The order of the low levels of BHe₂⁷⁺ (line, R = 0.8 bohr)

Two electrons move in the continuum around fixed nuclei: B, He(1) and He(2) lie on a line in that order, with spacing R, where R = 0.8. In atomic units Ĥ = h₁ + h₂ + 1/r₁₂, with h = −∇²/2 − 5/r_B − 2/r_He(1) − 2/r_He(2). Energies omit the nuclear repulsion, 4/0.8 + 10/0.8 + 10/1.6 = 23.75. The point group is C∞v, of whose rotations about the z axis only multiples of 45° are used to sort the states. Levels are numbered 1¹Σ⁺, 2¹Σ⁺, … in each sector. How much of their order can be proved?

Bounds are rounded outwards (lower ones down, upper ones up). Gaps come from the printed numbers.

The states of h below −2.11 are counted by the eigenvalues above 1 of its Birman–Schwinger kernel. Expanding that in 1950 Sturmians, with a bound on the rest, shows that eigenvalue number 28 is at most 0.974, so there are only 27: 9×σ + 5×π + 3×δ + φ. Gaussian orbitals |i⟩ approximate those, and 2×π + 3×σ more allow for correlation. Bounds on their residuals prove h ≥ Σ eᵢ|i⟩⟨i| − 2.11(1 − P), where P projects on all 34. These are the main ones used below, with their radius about the centre of charge, their mean inverse distance from each kind of centre (which shows where they sit) and their e:

orbital | √⟨r²⟩ | ⟨1/r_B⟩ | ⟨1/r_He(1)⟩ | ⟨1/r_He(2)⟩ | e
1σ | 0.611 | 4.94 | 1.32 | 0.64 | −16.328
2σ | 0.708 | 1.35 | 2.55 | 1.40 | −9.440
1π | 0.968 | 1.35 | 1.15 | 0.70 | −6.414
3σ | 1.15 | 1.01 | 1.35 | 2.05 | −6.287
4σ | 1.3 | 1.37 | 0.79 | 0.57 | −5.496
2π | 1.4 | 0.87 | 0.93 | 0.89 | −4.357
5σ | 1.6 | 0.84 | 1.04 | 0.70 | −4.201
1δ | 1.6 | 0.75 | 0.74 | 0.59 | −3.653
3π | 2.0 | 0.69 | 0.65 | 0.48 | −3.308

Without repulsion a configuration has its bare energy, the sum of its e. A state with an electron outside P is only known to lie above −16.328 − 2.11 = −18.438, a ceiling on every bound from these orbitals. Bazley's projection restores part of the repulsion: by Cauchy–Schwarz, 1/r₁₂ is at least the operator that is (Q r₁₂ Q)⁻¹ on a set Q of configurations and 0 elsewhere, so that replacement lowers every level. Here Q holds all 1156 products, and the true Ĥ in the same space gives upper bounds (35 s). Each gap is relative to the level's distance below the one-electron ion at −16.322.

level | leading configuration (uncertified) | its bare energy | lower | upper | gap
1¹Σ⁺ | (1σ)² 98% | −16.328 − 16.328 = −32.656 | −30.023 | −29.714 | 2.3%
1³Σ⁺ | 1σ 2σ 99% | −16.328 − 9.440 = −25.768 | −24.712 | −24.676 | 0.43%
2¹Σ⁺ | 1σ 2σ 96% | −16.328 − 9.440 = −25.768 | −24.551 | −24.451 | 1.2%
2³Σ⁺ | 1σ 3σ 97% | −16.328 − 6.287 = −22.615 | −21.769 | −21.729 | 0.74%
3¹Σ⁺ | 1σ 3σ 95% | −16.328 − 6.287 = −22.615 | −21.670 | −21.572 | 1.9%
1³Π | 1σ 1π 98% | −16.328 − 6.414 = −22.742 | −21.610 | −21.575 | 0.67%
1¹Π | 1σ 1π 95% | −16.328 − 6.414 = −22.742 | −21.508 | −21.436 | 1.4%
3³Σ⁺ | 1σ 4σ 97% | −16.328 − 5.496 = −21.824 | −20.834 | −20.801 | 0.74%
4¹Σ⁺ | 1σ 4σ 94% | −16.328 − 5.496 = −21.824 | −20.713 | −20.626 | 2.0%
2³Π | 1σ 2π 96% | −16.328 − 4.357 = −20.685 | −19.903 | −19.871 | 0.90%
2¹Π | 1σ 2π 94% | −16.328 − 4.357 = −20.685 | −19.867 | −19.816 | 1.5%
4³Σ⁺ | 1σ 5σ 95% | −16.328 − 4.201 = −20.529 | −19.797 | −19.755 | 1.2%
5¹Σ⁺ | 1σ 5σ 93% | −16.328 − 4.201 = −20.529 | −19.778 | −19.719 | 1.7%
1³Δ | 1σ 1δ 97% | −16.328 − 3.653 = −19.981 | −19.308 | −19.259 | 1.7%
1¹Δ | 1σ 1δ 97% | −16.328 − 3.653 = −19.981 | −19.307 | −19.254 | 1.8%
3³Π | 1σ 3π 98% | −16.328 − 3.308 = −19.636 | −19.028 | −18.974 | 2.0%
3¹Π | 1σ 3π 96% | −16.328 − 3.308 = −19.636 | −19.011 | −18.939 | 2.8%

The same calculation puts every other level at −18.878 or above, so exactly 5·1 + 4·2 + 4·3 + 4·6 = 49 states lie lower, counting each level's spin and spatial degeneracy. The proved order is 1¹Σ⁺ < 1³Σ⁺ < 2¹Σ⁺ < 2³Σ⁺ < {3¹Σ⁺, 1³Π} < 1¹Π < 3³Σ⁺ < 4¹Σ⁺ < 2³Π < 2¹Π < {4³Σ⁺, 5¹Σ⁺} < {1³Δ, 1¹Δ} < {3³Π, 3¹Π}, with overlapping enclosures in braces. Repulsion puts 3¹Σ⁺ below 1¹Π, although 1σ 3σ starts 0.127 above 1σ 1π.

Separate Temple–Lehmann bounds with correlated Gaussians narrow 1¹Σ⁺ to [−29.7300544, −29.7300350], 1³Σ⁺ to [−24.679539, −24.679362], 2¹Σ⁺ to [−24.46021, −24.45957] and 1³Π to [−21.580044, −21.579114].

Where one configuration makes up at least half of both a triplet and a singlet of the same symmetry, the best of these enclosures test Hund's rule. The means are those of the pure configuration in each spin:

configuration | levels | ⟨r₁₂⟩ | ⟨1/r₁₂⟩ | singlet − triplet | lower level
1σ 2σ | 1³Σ⁺, 2¹Σ⁺ | 1.04, 0.979 | 1.11, 1.38 | [0.219152, 0.219969] | triplet
1σ 3σ | 2³Σ⁺, 3¹Σ⁺ | 1.43, 1.40 | 0.889, 1.04 | [0.059, 0.197] | triplet
1σ 1π | 1³Π, 1¹Π | 0.982, 0.920 | 1.22, 1.42 | [0.071114, 0.144044] | triplet
1σ 4σ | 3³Σ⁺, 4¹Σ⁺ | 1.12, 1.10 | 1.05, 1.28 | [0.088, 0.208] | triplet
1σ 2π | 2³Π, 2¹Π | 1.48, 1.46 | 0.828, 0.886 | [0.004, 0.087] | triplet
1σ 5σ | 4³Σ⁺, 5¹Σ⁺ | 1.53, 1.53 | 0.801, 0.839 | [−0.023, 0.078] | undecided
1σ 1δ | 1³Δ, 1¹Δ | 1.55, 1.55 | 0.745, 0.752 | [−0.048, 0.054] | undecided
1σ 3π | 3³Π, 3¹Π | 1.87, 1.87 | 0.664, 0.704 | [−0.037, 0.089] | undecided